Boundary terms in a cluster bound for the spinless model with two repulsions on the comb at n = 1/2

Spinless fermions move on an infinite one-dimensional lattice with sites A and B in each cell. Each cell's bonds, with the far end's cell offset in brackets, are of four types:
  α (backbone): A–A(1), with t = 1, V = 4
  β (teeth): A–B, with t = 0.5, V = 2
  γ (farther pairs): A–B(1), B–A(1), with t = 0, V = 1
  δ (farther pairs): A–A(2), with t = 0, V = 1
Coordination numbers are 7 for A, and 3 for B.

  H = Σ_bonds [−t T_ij + V q_i q_j],

with T_ij = c†_i c_j + h.c. and q_i = n_i − ½. There are n = 1/2 fermions per site, or 1 per cell, and e is the ground-state energy per site.

Take the cluster A0 B0 A1 B1 A2 B2 A3, with sites numbered 1 to 7 in that order. Sites are named by position, so B1 is site B of cell 1. Which equalities between the means of equivalent operators raise its lower bound on e most, starting from equal weights?

Bounds are rounded outwards (lower ones down, upper ones up). Gaps and percentages come from the printed numbers.

Averaging a ground state over the lattice's symmetries keeps its energy and gives equivalent terms equal means. So if a cluster operator h has the same total coefficient, for each type of term, as one cell of H, then 2e = ⟨h⟩, which is at least the lowest level λ of h over all sectors of particle number. Particle–hole symmetry makes a chemical potential unnecessary. A cluster's means refer to the lowest state of h, or to a mixture if there are several. The cluster has the bonds α 13 35 57, β 12 34 56, γ 14 23 36 45 67, δ 15 37. Equal weights give
  h = −(1/3)(T_13 + T_35 + T_57) − (1/6)(T_12 + T_34 + T_56) + (4/3)(q_1 q_3 + q_3 q_5 + q_5 q_7) + (2/3)(q_1 q_2 + q_3 q_4 + q_5 q_6) + 0.4(q_1 q_4 + q_2 q_3 + q_3 q_6 + q_4 q_5 + q_6 q_7) + 0.5(q_1 q_5 + q_3 q_7),
and e ≥ −0.8005. The largest sector has 35 states. Some of the means that should agree are (uncertified)
  T_13 0.607, T_35 0.279, T_57 0.881;
  q_1 q_3 −0.143, q_3 q_5 −0.024, q_5 q_7 −0.215;
  T_12 0.691, T_34 0.593, T_56 0.262;
  q_1 q_2 −0.173, q_3 q_4 −0.155, q_5 q_6 −0.058;
  q_1 q_4 0.067, q_2 q_3 0.069, q_3 q_6 −0.081, q_4 q_5 −0.023, q_6 q_7 0.032;
  q_1 q_5 −0.023, q_3 q_7 −0.003.

Upper bounds come from trial states. Uncorrelated sites, filled at random, have energy 0. A Hartree–Fock state with about equal densities on equivalent sites gives e ≤ −0.6585. A matrix-product state of bond dimension 16 gives e ≤ −0.6930. A gap is the distance from a lower bound to −0.6930, relative to the energy 0.6930 gained over the uncorrelated sites.

If operators F and G are equivalent in the lattice, a multiple of F − G may be added to h, and the best one forces ⟨F⟩ = ⟨G⟩. For the five types of operator whose means disagree most, among simple ones on up to three orbitals, imposing just the most violated relation gives
  T_57 − T_35, with mean 0.602: e ≥ −0.7642;
  T_12 − T_56, with mean 0.429: e ≥ −0.7882;
  T_46 − T_24, with mean 0.419: e ≥ −0.7931;
  q_4 q_6 − q_2 q_4, with mean 0.270: e ≥ −0.7845;
  q_3 q_5 − q_5 q_7, with mean 0.191: e ≥ −0.7644.
Each step below makes such trials and keeps the best, reoptimizing all coefficients. An arrow is a translation, and ~ another symmetry.
step | F | G | their sites | ⟨F⟩, ⟨G⟩ before | both after | lower bound | its rise as a share of the starting gap
1 | T_57 | T_35 | A2 A3 → A1 A2 | 0.881, 0.279 | 0.592 | −0.7642 | 34%
2 | T_12 | T_56 | A0 B0 → A2 B2 | 0.801, 0.373 | 0.587 | −0.7511 | 12%
3 | q_2 q_3 | q_4 q_5 | B0 A1 → B1 A2 | 0.064, −0.062 | 0.010 | −0.7386 | 12%
4 | q_2 T_14 | q_4 T_36 | B0 A0 B1 → B1 A1 B2 | 0.190, 0.019 | 0.127 | −0.7328 | 5.4%
5 | T_13 | T_35 | A0 A1 → A1 A2 | 0.603, 0.515 | 0.532 | −0.7316 | 1.1%
6 | q_5 q_6 | q_1 q_2 | A2 B2 → A0 B0 | −0.106, −0.164 | −0.124 | −0.7286 | 2.8%
7 | q_2 T_45 | q_4 T_67 | B0 B1 A2 → B1 B2 A3 | −0.043, −0.173 | −0.060 | −0.7263 | 2.1%
8 | q_6 q_7 | q_3 q_6 | B2 A3 ~ A1 B2 | 0.039, −0.008 | −0.006 | −0.7243 | 1.9%
9 | q_2 q_4 | q_4 q_6 | B0 B1 → B1 B2 | 0.003, −0.056 | −0.026 | −0.7225 | 1.7%

At step 3 the largest mismatch, 0.179 between q_4 q_6 and q_2 q_4, would have gained 0.0044, against 0.0125 for the one kept. Steps 4, 7 and 9 bring in operators that h did not contain. Rounded to three decimals, the final certificate adds to h
  0.058(T_57 − T_35) + 0.124(T_12 − T_56) + 0.287(q_2 q_3 − q_4 q_5) + 0.112(q_2 T_14 − q_4 T_36) + 0.205(T_13 − T_35) + 0.38(q_5 q_6 − q_1 q_2) + 0.114(q_2 T_45 − q_4 T_67) + 0.179(q_6 q_7 − q_3 q_6) + 0.11(q_2 q_4 − q_4 q_6).
With 0, 1, 2, … fermions the lowest levels are about 2.25, −0.67, −1.445, −1.445, −1.445, −1.445, −0.67, 2.25. The proved minimum gives e ≥ −1.4452/2 = −0.7226. A separate certificate, not shown, has less rounded coefficients, and its own minimum over all particle numbers gives −0.7225.

Optimizing the weights of H's terms imposes 13 relations and gives −0.7239. Whole families add to that:
family | more relations | lower bound | share of that gap closed
+ q_k T_ij | 22 | −0.7156 | 27%
+ T_ij | 3 | −0.7215 | 7.8%
+ q_i q_j | 3 | −0.7221 | 5.8%
+ the families on up to two orbitals together | 6 | −0.7201 | 12%
+ the families on up to three orbitals together | 28 | −0.7143 | 31%
The single families' largest mismatches at the optimized weights are q_2 T_14 0.197 against q_6 T_45 0.061; T_25 −0.056 against T_47 −0.287; q_4 q_6 0.026 against q_2 q_4 −0.048.
The last row took 0.3 s from a warm start, and the nine chosen relations reach 90% of its gain over their starting point.

The gap 0.0213 of the best bound splits among the terms of H by the difference of their uncertified means:
term | coefficient per site | mean in the bound | in the best trial state | part of the gap
T_ij on α bonds | −0.5 | 0.5398 | 0.4586 | 0.041
q_i q_j on α bonds | 2 | −0.1071 | −0.0956 | 0.023
T_ij on β bonds | −0.25 | 0.5361 | 0.6480 | −0.028
q_i q_j on β bonds | 1 | −0.1116 | −0.1392 | −0.028
q_i q_j on γ bonds | 1 | 0.0104 | 0.0250 | 0.015
q_i q_j on δ bonds | 0.5 | 0.0102 | 0.0071 | −0.002

Result: −0.7143 ≤ e ≤ −0.6930, a gap of 3.1%. The lower bound comes from adding the families on up to three orbitals together, by a separate certificate that is not shown. The best mean-field energy found, −0.6585, is too high by 0.0345 to 0.0558.